A sum of squares for spinless fermions on two triangles that share a side

The c are fermion operators, and n = c†c. There are N particles. Enclose the lowest eigenvalue E₀ of
  (a) H = n₁n₂ + 3n₁n₃ + 3n₂n₃ + 3n₂n₄ + n₃n₄ − (2c†₁c₂ + c†₁c₃ + c†₂c₃ + c†₂c₄ + 2c†₃c₄ + h.c.); N = 2
  (b) H = 4n₁n₂ + 4n₁n₃ + 2n₂n₃ + 2n₂n₄ + 2n₃n₄ − (c†₁c₂ + c†₁c₃ + 2c†₂c₃ + c†₂c₄ + c†₃c₄ + h.c.); N = 2

Bounds are rounded outwards (lower ones down, upper ones up). Unless stated otherwise, percentages come from the rounded numbers as printed.

(a) The aim is to write the energy as a constant plus squares A†A, whose means cannot be negative. H is unchanged by complex conjugation and the site permutation (1 4)(2 3). Average the ground state over the group that these generate, and write ≃ between operators that then have equal means. Then H ≃ −8c†₁c₂ − 4c†₁c₃ − 2c†₂c₃ + 2n₁n₂ + 6n₁n₃ + 3n₂n₃. Take
  A₁ = 3c₁ − 3c₂ + 3n₁c₂ + 3n₂c₄ − 2n₃c₂ + n₃c₄ − 3n₄c₂
    A₁†A₁ = 9n₁ + 9n₂ − 9n₁n₂ + 16n₂n₃ + 36n₂n₄ + n₃n₄ − 12n₁n₂n₃ − 18n₁n₂n₄ + 18n₂n₃n₄ − (9c†₁c₂ − 9n₂c†₁c₄ + 6n₃c†₁c₂ − 3n₃c†₁c₄ + 5n₃c†₂c₄ + 9n₄c†₁c₂ − 3n₁n₃c†₂c₄ + h.c.) ≃ 9n₁ + 9n₂ − 18c†₁c₂ − 8n₁n₂ + 36n₁n₃ + 16n₂n₃ − 10n₂c†₁c₃ + 24n₂c†₁c₄ − 12n₃c†₁c₂ − 18n₄c†₁c₂ + 6n₁n₂n₃ − 18n₁n₂n₄ + 6n₁n₃c†₂c₄
  A₂ = 8c†₁ + 5c†₂ + 11c†₃ + 2n₁c†₂ − 2n₁c†₃ − 4n₂c†₃ + 6n₃c†₄ − 3n₄c†₂ − 3n₄c†₃
    A₂†A₂ = 210 − 80n₁ − 97n₂ − 85n₃ − 78n₄ − 8n₁n₂ + 40n₁n₃ + 72n₂n₃ + 45n₂n₄ + 21n₃n₄ − 16n₁n₂n₃ + 12n₁n₂n₄ − 12n₁n₃n₄ − 24n₂n₃n₄ − (56c†₁c₂ + 72c†₁c₃ + 35c†₂c₃ + 48c†₃c₄ − 12n₁c†₃c₄ − 32n₂c†₁c₃ − 24n₂c†₃c₄ + 48n₃c†₁c₄ + 12n₃c†₂c₄ − 24n₄c†₁c₂ − 24n₄c†₁c₃ − 27n₄c†₂c₃ + 12n₁n₃c†₂c₄ + h.c.) ≃ 210 − 158n₁ − 182n₂ − 208c†₁c₂ − 144c†₁c₃ − 70c†₂c₃ + 13n₁n₂ + 85n₁n₃ + 72n₂n₃ + 54n₁c†₂c₃ + 48n₁c†₂c₄ + 40n₂c†₁c₃ − 96n₂c†₁c₄ + 48n₃c†₁c₂ + 72n₄c†₁c₂ − 40n₁n₂n₃ − 24n₁n₃c†₂c₄
  A₃ = 2c†₂c₄ − 3c†₃c₂ − 4n₁n₂ + 3n₃n₄
    A₃†A₃ = 9n₂ + 4n₄ + 16n₁n₂ − 9n₂n₃ − 4n₂n₄ + 9n₃n₄ − 24n₁n₂n₃n₄ − (8n₁c†₂c₄ + 9n₄c†₂c₃ + h.c.) ≃ 4n₁ + 9n₂ + 25n₁n₂ − 4n₁n₃ − 9n₂n₃ − 18n₁c†₂c₃ − 16n₁c†₂c₄ − 24n₁n₂n₃n₄
  (Σn − 2) ≃ −2 + 2n₁ + 2n₂, whose mean is 0
Let W = 4A₁†A₁ + A₂†A₂ + 3A₃†A₃ + 55(Σn − 2), and compare it with the energy term by term:
operator | coefficient in W | in 36H
c†₁c₂ | 4·(−18) − 208 = −280 | −288
c†₁c₃ | −144 | −144
c†₂c₃ | −70 | −72
n₁n₂ | 4·(−8) + 13 + 3·25 = 56 | 72
n₁n₃ | 4·36 + 85 + 3·(−4) = 217 | 216
n₂n₃ | 4·16 + 72 + 3·(−9) = 109 | 108
n₁ | 4·9 − 158 + 3·4 + 55·2 = 0 | 0
n₃c†₁c₂ | 4·(−12) + 48 = 0 | 0
n₄c†₁c₂ | 4·(−18) + 72 = 0 | 0
n₂c†₁c₄ | 4·24 − 96 = 0 | 0
n₂ | 4·9 − 182 + 3·9 + 55·2 = −9 | 0
n₂c†₁c₃ | 4·(−10) + 40 = 0 | 0
n₁n₂n₃ | 4·6 − 40 = −16 | 0
n₁n₂n₄ | 4·(−18) = −72 | 0
n₁n₃c†₂c₄ | 4·6 − 24 = 0 | 0
n₁c†₂c₄ | 48 + 3·(−16) = 0 | 0
n₁c†₂c₃ | 54 + 3·(−18) = 0 | 0
n₁n₂n₃n₄ | 3·(−24) = −72 | 0
1 | 210 + 55·(−2) = 100 | 0
So 36H ≃ W − 100 + 9n₂ − 8c†₁c₂ − 2c†₂c₃ + 16n₁n₂ − n₁n₃ − n₂n₃ + 16n₁n₂n₃ + 72n₁n₂n₄ + 72n₁n₂n₃n₄. As ⟨W⟩ ≥ 0 and products of n's have means in [0, 1] and the other terms in [−½, ½], E₀ ≥ (−100 − 4 − 1 − 1 − 1)/36 = −107/36 ≥ −2.9723.

For an upper bound, take the state (unnormalized; a ket lists its sites' occupations, and its own creation operators stand in the order of those sites):
  2|1100⟩ + 3|1010⟩ + 6|1001⟩ + |0110⟩ + 3|0101⟩ + 2|0011⟩ on sites 1, 2, 3 and 4, with ⟨c†₁c₂⟩ = ⟨c†₃c₄⟩ = 1/3, ⟨c†₁c₃⟩ = ⟨c†₂c₄⟩ = 10/63, ⟨c†₂c₃⟩ = 4/21, ⟨n₁n₂⟩ = ⟨n₃n₄⟩ = 4/63, ⟨n₁n₃⟩ = ⟨n₂n₄⟩ = 1/7, ⟨n₂n₃⟩ = 1/63
This gives −8·(1/3) − 4·(10/63) − 2·(4/21) = −232/63 from the hopping and 2·(4/63) + 6·(1/7) + 3·(1/63) = 65/63 from the interaction. So ⟨H⟩ = −167/63 ≤ −2.6507.

Hence −2.9723 ≤ E₀ ≤ −2.6507, a gap of 8.7% of the energy that the trial state gains by hopping (3.683). Numerically (uncertified) E₀ ≈ −2.6668, so the lower bound has 95% of the slack. Of the unrounded lower bound's slack in the ground state, in shares rounded to add up, the squares in turn hold 4%, under 1%, 33%, and the leftover terms 63%.

(b) H is unchanged by complex conjugation and the site permutation (2 3). Average the ground state over the group that these generate, and write ≃ between operators that then have equal means. Then H ≃ −4c†₁c₂ − 4c†₂c₃ − 4c†₂c₄ + 8n₁n₂ + 2n₂n₃ + 4n₂n₄. Take
  A₁ = c₁ − n₂c₁ − 2n₄c₂
    A₁†A₁ = n₁ − n₁n₂ + 4n₂n₄ − (2n₄c†₁c₂ + h.c.) ≃ n₁ − n₁n₂ + 4n₂n₄ − 4n₄c†₁c₂
  A₂ = 15c†₂ + 5c†₃ + 3c†₄ − 10n₁c†₂ − 5n₁c†₃ − 5n₃c†₂ − 4n₄c†₂ + 2n₄c†₃
    A₂†A₂ = 259 − 225n₁ − 225n₂ − 150n₃ − 89n₄ + 200n₁n₂ + 125n₁n₃ + 60n₁n₄ + 125n₂n₃ + 104n₂n₄ + 16n₃n₄ − 100n₁n₂n₃ − 80n₁n₂n₄ + 20n₁n₃n₄ − 40n₂n₃n₄ − (50c†₂c₃ + 33c†₂c₄ + 21c†₃c₄ − 50n₁c†₂c₃ − 30n₁c†₂c₄ − 15n₁c†₃c₄ − 15n₃c†₂c₄ − 8n₄c†₂c₃ + h.c.) ≃ 259 − 225n₁ − 375n₂ − 89n₄ − 100c†₂c₃ − 108c†₂c₄ + 325n₁n₂ + 60n₁n₄ + 125n₂n₃ + 120n₂n₄ + 100n₁c†₂c₃ + 90n₁c†₂c₄ + 30n₂c†₃c₄ + 16n₄c†₂c₃ − 100n₁n₂n₃ − 60n₁n₂n₄ − 40n₂n₃n₄
  A₃ = 7 + 5n₁ − 6n₄ − 8c†₁c₃ − 4c†₂c₄ − 2c†₃c₄ (a G condition, as squares of one-body operators are called)
    A₃†A₃ = 49 + 95n₁ + 64n₃ − 28n₄ − 64n₁n₃ − 60n₁n₄ − 16n₂n₄ − 4n₃n₄ − (96c†₁c₃ + 28c†₂c₄ + 14c†₃c₄ + 20n₁c†₂c₄ + 10n₁c†₃c₄ − 48n₄c†₁c₃ + 8n₄c†₂c₃ + 32c†₁c†₄c₃c₂ + h.c.) ≃ 49 + 95n₁ + 64n₂ − 28n₄ − 192c†₁c₂ − 84c†₂c₄ − 64n₁n₂ − 60n₁n₄ − 20n₂n₄ − 60n₁c†₂c₄ + 96n₄c†₁c₂ − 16n₄c†₂c₃
  A₄ = 3n₃ − 3c†₃c₂ − c†₃c₄ + 3n₁n₃
    A₄†A₄ = 9n₂ + 9n₃ + n₄ + 27n₁n₃ − 9n₂n₃ − n₃n₄ − (9c†₂c₃ − 3c†₂c₄ + 3c†₃c₄ + 9n₁c†₂c₃ + 3n₁c†₃c₄ + 3n₃c†₂c₄ + h.c.) ≃ 18n₂ + n₄ − 18c†₂c₃ + 27n₁n₂ − 9n₂n₃ − n₂n₄ − 18n₁c†₂c₃ − 6n₁c†₂c₄ − 6n₂c†₃c₄
  (Σn − 2) ≃ −2 + n₁ + 2n₂ + n₄, whose mean is 0
Let W = 24A₁†A₁ + A₂†A₂ + A₃†A₃ + 5A₄†A₄ + 110(Σn − 2):
operator | in W | in 48H
c†₁c₂ | −192 | −192
c†₂c₃ | −100 + 5·(−18) = −190 | −192
c†₂c₄ | −108 − 84 = −192 | −192
n₁n₂ | 24·(−1) + 325 − 64 + 5·27 = 372 | 384
n₂n₃ | 125 + 5·(−9) = 80 | 96
n₂n₄ | 24·4 + 120 − 20 + 5·(−1) = 191 | 192
n₁ | 24 − 225 + 95 + 110 = 4 | 0
n₄c†₁c₂ | 24·(−4) + 96 = 0 | 0
n₄ | −89 − 28 + 5 + 110 = −2 | 0
n₁c†₂c₄ | 90 − 60 + 5·(−6) = 0 | 0
n₂c†₃c₄ | 30 + 5·(−6) = 0 | 0
n₂ | −375 + 64 + 5·18 + 110·2 = −1 | 0
n₁c†₂c₃ | 100 + 5·(−18) = 10 | 0
n₄c†₂c₃ | 16 − 16 = 0 | 0
n₁n₂n₃ | −100 | 0
n₁n₄ | 60 − 60 = 0 | 0
n₁n₂n₄ | −60 | 0
n₂n₃n₄ | −40 | 0
1 | 259 + 49 + 110·(−2) = 88 | 0
So 48H ≃ W − 88 − 4n₁ + n₂ + 2n₄ − 2c†₂c₃ + 12n₁n₂ + 16n₂n₃ + n₂n₄ − 10n₁c†₂c₃ + 100n₁n₂n₃ + 60n₁n₂n₄ + 40n₂n₃n₄. Thus E₀ ≥ (−88 − 4 − 1 − 5)/48 = −49/24 ≥ −2.0417.

For an upper bound, take the state:
  2|1100⟩ + 2|1010⟩ + 7|1001⟩ + 4|0101⟩ + 4|0011⟩ on sites 1, 2, 3 and 4, with ⟨c†₁c₂⟩ = ⟨c†₁c₃⟩ = 28/89, ⟨c†₂c₃⟩ = 20/89, ⟨c†₂c₄⟩ = ⟨c†₃c₄⟩ = 14/89, ⟨n₁n₂⟩ = ⟨n₁n₃⟩ = 4/89, ⟨n₂n₃⟩ = 0, ⟨n₂n₄⟩ = ⟨n₃n₄⟩ = 16/89
This gives −4·(28/89) − 4·(20/89) − 4·(14/89) = −248/89 from the hopping and 8·(4/89) + 4·(16/89) = 96/89 from the interaction. So ⟨H⟩ = −152/89 ≤ −1.7078.

Hence −2.0417 ≤ E₀ ≤ −1.7078, a gap of 12% of the energy that the trial state gains by hopping (2.787). Numerically E₀ ≈ −1.7093, so the lower bound has over 99% of the slack. The squares hold 8%, 6%, 20%, 7%, and the leftover terms 59%.